CO¹³⁺ at a bond length of 2, lowest δ state: a moment bootstrap for the energy, and which identities to add

An electron moves around two fixed nuclei on the z axis: A, of charge 8, at z = −1, and B, of charge 6, at z = 1. Its distances are a from A and b from B. E is the lowest level with angular momentum 2 about the z axis. In atomic units, without the constant Coulomb energy between A and B,
  H = −∇²/2 + V, with V = −8/a − 6/b.
A large variational calculation gives E ≈ −6.41631 (computed), and the continuum for this symmetry starts at 0. The task is to prove a lower bound without a basis set.

The configurations are |a − b| ≤ 2 ≤ a + b. Let c = (a² + b² − 4)/(2ab), the cosine of the angle between the directions to A and B. The lowest state is unique and has no nodes beyond those that its symmetry forces, so it is χ times a function of a and b, where χ = (x + iy)². As ∇²χ = 0, ∇²(χf) = χΔf, where Δf = ∇²f + 2∇χ·∇f/χ. Then
  |∇a|² = 1, |∇b|² = 1, ∇a·∇b = c, Δa = 6/a, Δb = 6/b.

Let ψ be the lowest state, ⟨X⟩ the mean of X with weight |ψ|², and g = ∇ ln(ψ/χ). For any function f, ⟨f(H − E)⟩ = 0, which after integrating by parts reads
  ⟨f|g|²/2 + f(V − E) − Δf/4⟩ = 0.
For any vector field Y, integrating by parts gives
  ⟨Y·g + div Y/2⟩ = 0,
where div includes the weight |χ|², so that div(h∇v) = ∇h·∇v + hΔv. Here Y and ∇f must stay bounded near the charges, have no jumps, and grow at most like a power, so that no boundary term is left. The bootstrap keeps a few of these identities, forgets that they come from a wave function, and allows any probability distribution of the configuration and of g that satisfies them. The bound is the lowest energy of any allowed distribution. An identity that this distribution already satisfies can't improve it alone. One that it violates may not either, if other distributions tie with it. To prove a bound, add the identities with multipliers, so that f and Y become sums. Completing the square in g gives
  ⟨f(V − E) − Δf/4 + div Y/2 − |Y|²/(2f)⟩ ≤ 0, provided that f ≥ 0.
So if the function in these brackets is nowhere negative with E₀ in place of E, then (E − E₀)⟨f⟩ ≥ 0, and E ≥ E₀. “Proved” means that this was verified rigorously for all configurations by Bernstein subdivision. Proved bounds are rounded down, and the gaps and their percentages come from the bounds and E as printed. Limits are for ε → 0⁺, and a vanishing probability can still add to a mean that is large there. The distributions are rounded, so they meet even the kept identities only to within about 3% of their terms.

Each round scans a list of 29 simple identities for single additions, taking each f with its matching Y. It also looks for groups, by adding all the identities up to some degree and, if they gain, dropping the least useful in turn. It sets aside additions that gain too little, are numerically doubtful, or would bring more than 6 new identities or 17 in all. Of the rest it keeps the one with the largest estimate of ln(old gap/new gap)/(n + 1), even if another has a better bound. Here n is the number of identities added, and the gap is to the computed E. Any other additions shown are picked afterwards, and only if their bounds are worse and don't nearly tie. The tests on the distributions also come afterwards, and play no part in the choice.

Start with (1), (2) and (3):
  (1) f = 1: ⟨|g|²⟩/2 − 8⟨1/a⟩ − 6⟨1/b⟩ − E = 0.
  (2) Y = ∇a: ⟨∇a·g⟩ + 3⟨1/a⟩ = 0.
  (3) Y = ∇b: ⟨∇b·g⟩ + 3⟨1/b⟩ = 0.
With f = 1 and Y = 2.67∇a + 2∇b, E ≥ −11 is proved, which leaves a gap of 4.6 to the computed E.
The allowed distribution with the lowest energy is about this one (computed), which no wave function has:
  probability 1 at a = 1, b = 3 (on the axis, on the side of A), with g = −2.67∇a − 2∇b
  probability 1.2ε at a = 2 + ε, b = ε (at B), with g = −2.67∇a − 2∇b
  probability 0.56ε at a = ε, b = 2 + ε (at A), with g = −2.67∇a − 2∇b

Round 1. Some of the candidate identities, tested on this distribution with E = −11:
  (4) f = b: ⟨b|g|²⟩/2 − 3⟨1/b⟩/2 − 6 − 8⟨b/a⟩ − E⟨b⟩ = 0.
    Here the left side is 32.7 − 2.3 − 6.0 − 33.0 + 33.0 ≈ 24.4.
  (5) Y = b∇a: ⟨b∇a·g⟩ + 3⟨b/a⟩ + ⟨c⟩/2 = 0.
    Here the left side is −14.0 + 12.4 + 0.5 ≈ −1.1.
  (6) Y = a∇b: ⟨a∇b·g⟩ + 3⟨a/b⟩ + ⟨c⟩/2 = 0.
    Here the left side is −4.67 + 8.20 + 0.50 ≈ 4.03.
  (7) Y = b∇b: ⟨b∇b·g⟩ + 7/2 = 0.
    Here the left side is −14.0 + 3.5 ≈ −10.5.
  (8) f = a²: ⟨a²|g|²⟩/2 − 7/2 − 6⟨a²/b⟩ − 8⟨a⟩ − E⟨a²⟩ = 0.
    Here the left side is 10.9 − 3.5 − 30.8 − 8.0 + 11.0 ≈ −20.4.
  (9) Y = a²∇a: ⟨a²∇a·g⟩ + 4⟨a⟩ = 0.
    Here the left side is −4.67 + 4.00 ≈ −0.67.
  (10) Y = a²∇b: ⟨a²∇b·g⟩ + 3⟨a²/b⟩ + ⟨ac⟩ = 0.
    Here the left side is −4.7 + 15.4 + 1.0 ≈ 11.7.
  (11) Y = a∇a: ⟨a∇a·g⟩ + 7/2 = 0.
    Here the left side is −4.67 + 3.50 ≈ −1.17.
Adding identities to those kept so far would give (computed):
  (4), (5) and (7): E ≥ −7.23
  (8), (9) and (10): E ≥ −7.10
  (4), (5), (6) and (11): E ≥ −6.49
Keep (4), (5), (6) and (11). Leaving one of them out would give, for example (computed):
  (4), (5) and (6) alone: E ≥ −7.37
  (4), (5) and (11) alone: E ≥ −6.87
With f = 1 + 0.98b and Y = (2.25 − 1.18a + 3.2b)∇a + (1.13 + 1.3a)∇b, E ≥ −6.495 is proved, which leaves a gap of 0.079.
The allowed distribution with the lowest energy is about this one (computed), which no wave function has:
  probability 0.561 at a = 0.98, b = 1.99 (on the side of A), with g = −2.53∇a − 0.815∇b
  probability 0.23 at a = 1.63, b = 0.94 (on the side of B), with g = −1.74∇a − 1.69∇b
  probability 0.14 at a = 1.08, b = 3.08 (on the axis, on the side of A), with g = −2.7∇a − 0.63∇b
  probability 0.069 at a = 3.9, b = 1.9 (on the axis, on the side of B), with g = −1.3∇a − 2.17∇b

Round 2. Some of the candidate identities, tested on this distribution with E = −6.495:
  (7) as above.
    Here the left side is −3.78 + 3.50 ≈ −0.28.
  (12) f = a³: ⟨a³|g|²⟩/2 − 6⟨a⟩ − 6⟨a³/b⟩ − 8⟨a²⟩ − E⟨a³⟩ = 0.
    Here the left side is 30.2 − 8.1 − 21.2 − 18.9 + 37.6 ≈ 19.6.
  (13) Y = a³∇a: ⟨a³∇a·g⟩ + 9⟨a²⟩/2 = 0.
    Here the left side is −17.7 + 10.6 ≈ −7.1.
  (14) Y = a³∇b: ⟨a³∇b·g⟩ + 3⟨a³/b⟩ + 3⟨a²c⟩/2 = 0.
    Here the left side is −17.0 + 10.6 + 1.9 ≈ −4.5.
  (15) f = a: ⟨a|g|²⟩/2 − 3⟨1/a⟩/2 − 8 − 6⟨a/b⟩ − E⟨a⟩ = 0.
    Here the left side is 5.61 − 1.29 − 8.00 − 5.19 + 8.74 ≈ −0.13.
Adding identities to those kept so far would give (computed):
  (7): E ≥ −6.482
  (12), (13) and (14): E ≥ −6.457
  (15): E ≥ −6.491
Keep (12), (13) and (14). Leaving one of them out would give, for example (computed):
  (12) and (13) alone: E ≥ −6.484
With f = 1 + 0.935b + 0.063a³ and Y = (1.7 − 0.3a + 3b + 0.02a³)∇a + (1.365 + 0.8a + 0.2a³)∇b, E ≥ −6.458 is proved, which leaves a gap of 0.042.
The allowed distribution with the lowest energy is about this one (computed), which no wave function has:
  probability 0.559 at a = 0.88, b = 1.98 (on the side of A), with g = −2.55∇a − 0.76∇b
  probability 0.27 at a = 1.97, b = 1.21 (on the side of B), with g = −1.87∇a − 1.71∇b
  probability 0.087 at a = 2.07, b = 4.07 (on the axis, on the side of A), with g = −2.51∇a − 0.894∇b
  probability 0.077 at a = 1.7, b = 1.2 (on the side of B), with g = −2.01∇a − 1.52∇b
  probability 0.007 at a = 0.3, b = 2.3 (on the axis, on the side of A), with g = −2.7∇a − 0.51∇b

Round 3. Some of the candidate identities, tested on this distribution with E = −6.458:
  (16) f = ab: ⟨ab|g|²⟩/2 − 3⟨a/b⟩/2 − 3⟨b/a⟩/2 − 6⟨a⟩ − 8⟨b⟩ − ⟨c⟩/2 − E⟨ab⟩ = 0.
    Here the left side is 11.3 − 1.3 − 2.6 − 8.0 − 15.2 − 0.1 + 16.2 ≈ 0.3.
  (17) Y = ab∇b: ⟨ab∇b·g⟩ + 7⟨a⟩/2 + ⟨bc⟩/2 = 0.
    Here the left side is −5.45 + 4.68 + 0.35 ≈ −0.42.
  (18) Y = ab∇a: ⟨ab∇a·g⟩ + 7⟨b⟩/2 + ⟨ac⟩/2 = 0.
    Here the left side is −6.99 + 6.64 + 0.22 ≈ −0.13.
  (9) as above.
    Here the left side is −5.38 + 5.35 ≈ −0.03.
  (15) as above.
    Here the left side is 5.62 − 1.32 − 8.00 − 5.05 + 8.63 ≈ −0.12.
  (7) as above.
    Here the left side is −3.55 + 3.50 ≈ −0.05.
Adding identities to those kept so far would give (computed):
  (16), (17) and (18): E ≥ −6.430
  (9): E ≥ −6.456
  (15): E ≥ −6.455
  (7): E ≥ −6.453
Keep (16), (17) and (18). Leaving one of them out would give, for example (computed):
  (16) and (17) alone: E ≥ −6.431
  (16) and (18) alone: E ≥ −6.448
With f = 1 + 0.4773b − 0.126ab + 0.014a³ and Y = (1.764 − 0.3a + 1.67b − 0.3ab − 0.004a³)∇a + (1.002 + 0.6a − 0.18ab + 0.05a³)∇b, E ≥ −6.4308 is proved, which leaves a gap of 0.014.
The allowed distribution with the lowest energy is left out, because once rounded it would make an addition that gains look useless.

Round 4. Some of the candidate identities:
  (19) f = ab²: ⟨ab²|g|²⟩/2 − 7⟨a⟩/2 − 3⟨b²/a⟩/2 − 6⟨ab⟩ − 8⟨b²⟩ − ⟨bc⟩ − E⟨ab²⟩ = 0.
  (20) Y = ab²∇a: ⟨ab²∇a·g⟩ + 7⟨b²⟩/2 + ⟨abc⟩ = 0.
  (21) Y = ab²∇b: ⟨ab²∇b·g⟩ + 4⟨ab⟩ + ⟨b²c⟩/2 = 0.
  (22) Y = b²∇b: ⟨b²∇b·g⟩ + 4⟨b⟩ = 0.
  (23) Y = b²∇a: ⟨b²∇a·g⟩ + 3⟨b²/a⟩ + ⟨bc⟩ = 0.
Adding identities to those kept so far would give (computed):
  (8), (9) and (10): E ≥ −6.4296
  (9): no gain (meaning under about 1% of what is left to gain)
  (19), (20) and (21): E ≥ −6.4264
  (22): E ≥ −6.4288
  (23): E ≥ −6.4300
Keep (19), (20) and (21). Leaving one of them out would give, for example (computed):
  (19) and (21) alone: E ≥ −6.4265
  (19) and (20) alone: E ≥ −6.4301
With f = 1 + 0.1843b − 0.134ab + 0.0075a³ + 0.021ab² and Y = (2.049 − 0.445a + 0.77b − 0.2ab + 0.002a³ + 0.04ab²)∇a + (0.64 + 0.7a − 0.334ab + 0.02a³ + 0.04ab²)∇b, E ≥ −6.4267 is proved, which leaves a gap of 0.010.
The allowed distribution with the lowest energy is about this one (computed), which no wave function has:
  probability 0.48 at a = 0.98, b = 1.85 (on the side of A), with g = −2.39∇a − 0.743∇b
  probability 0.27 at a = 1.62, b = 2.57 (on the side of A), with g = −2.48∇a − 0.765∇b
  probability 0.15 at a = 2.31, b = 1.38 (on the side of B), with g = −1.63∇a − 1.6∇b
  probability 0.051 at a = 0.47, b = 2.47 (on the axis, on the side of A), with g = −2.66∇a − 0.51∇b
  probability 0.041 at a = 1.3, b = 0.7 (between A and B, on the side of B), with g = −1.79∇a − 1.27∇b
  probability 0.008 at a = 2.2, b = 4.2 (on the axis, on the side of A), with g = −2.82∇a − 0.6∇b

Round 5. Some of the candidate identities, tested on this distribution with E = −6.4267:
  (15) as above.
    Here the left side is 5.15 − 1.30 − 8.00 − 4.59 + 8.67 ≈ −0.07.
  (23) as above.
    Here the left side is −11.5 + 10.9 + 0.8 ≈ 0.2.
  (10) as above.
    Here the left side is −4.18 + 3.65 + 0.49 ≈ −0.04.
Adding identities to those kept so far would give (computed):
  (15): E ≥ −6.4241
  (23): E ≥ −6.4259
  (10): E ≥ −6.4245
Keep (15). With f = 1 + 0.2a + 0.2655b − 0.209ab − 0.0001a³ + 0.03ab² and Y = (1.8738 − 0.037a + 1.09b − 0.3ab − 0.032a³ + 0.04ab²)∇a + (0.8048 + 0.89a − 0.48ab + 0.034a³ + 0.065ab²)∇b, E ≥ −6.4245 is proved, which leaves a gap of 0.0082.

With 17 identities, the gap is 0.18% of the first one, and 0.13% of the binding energy.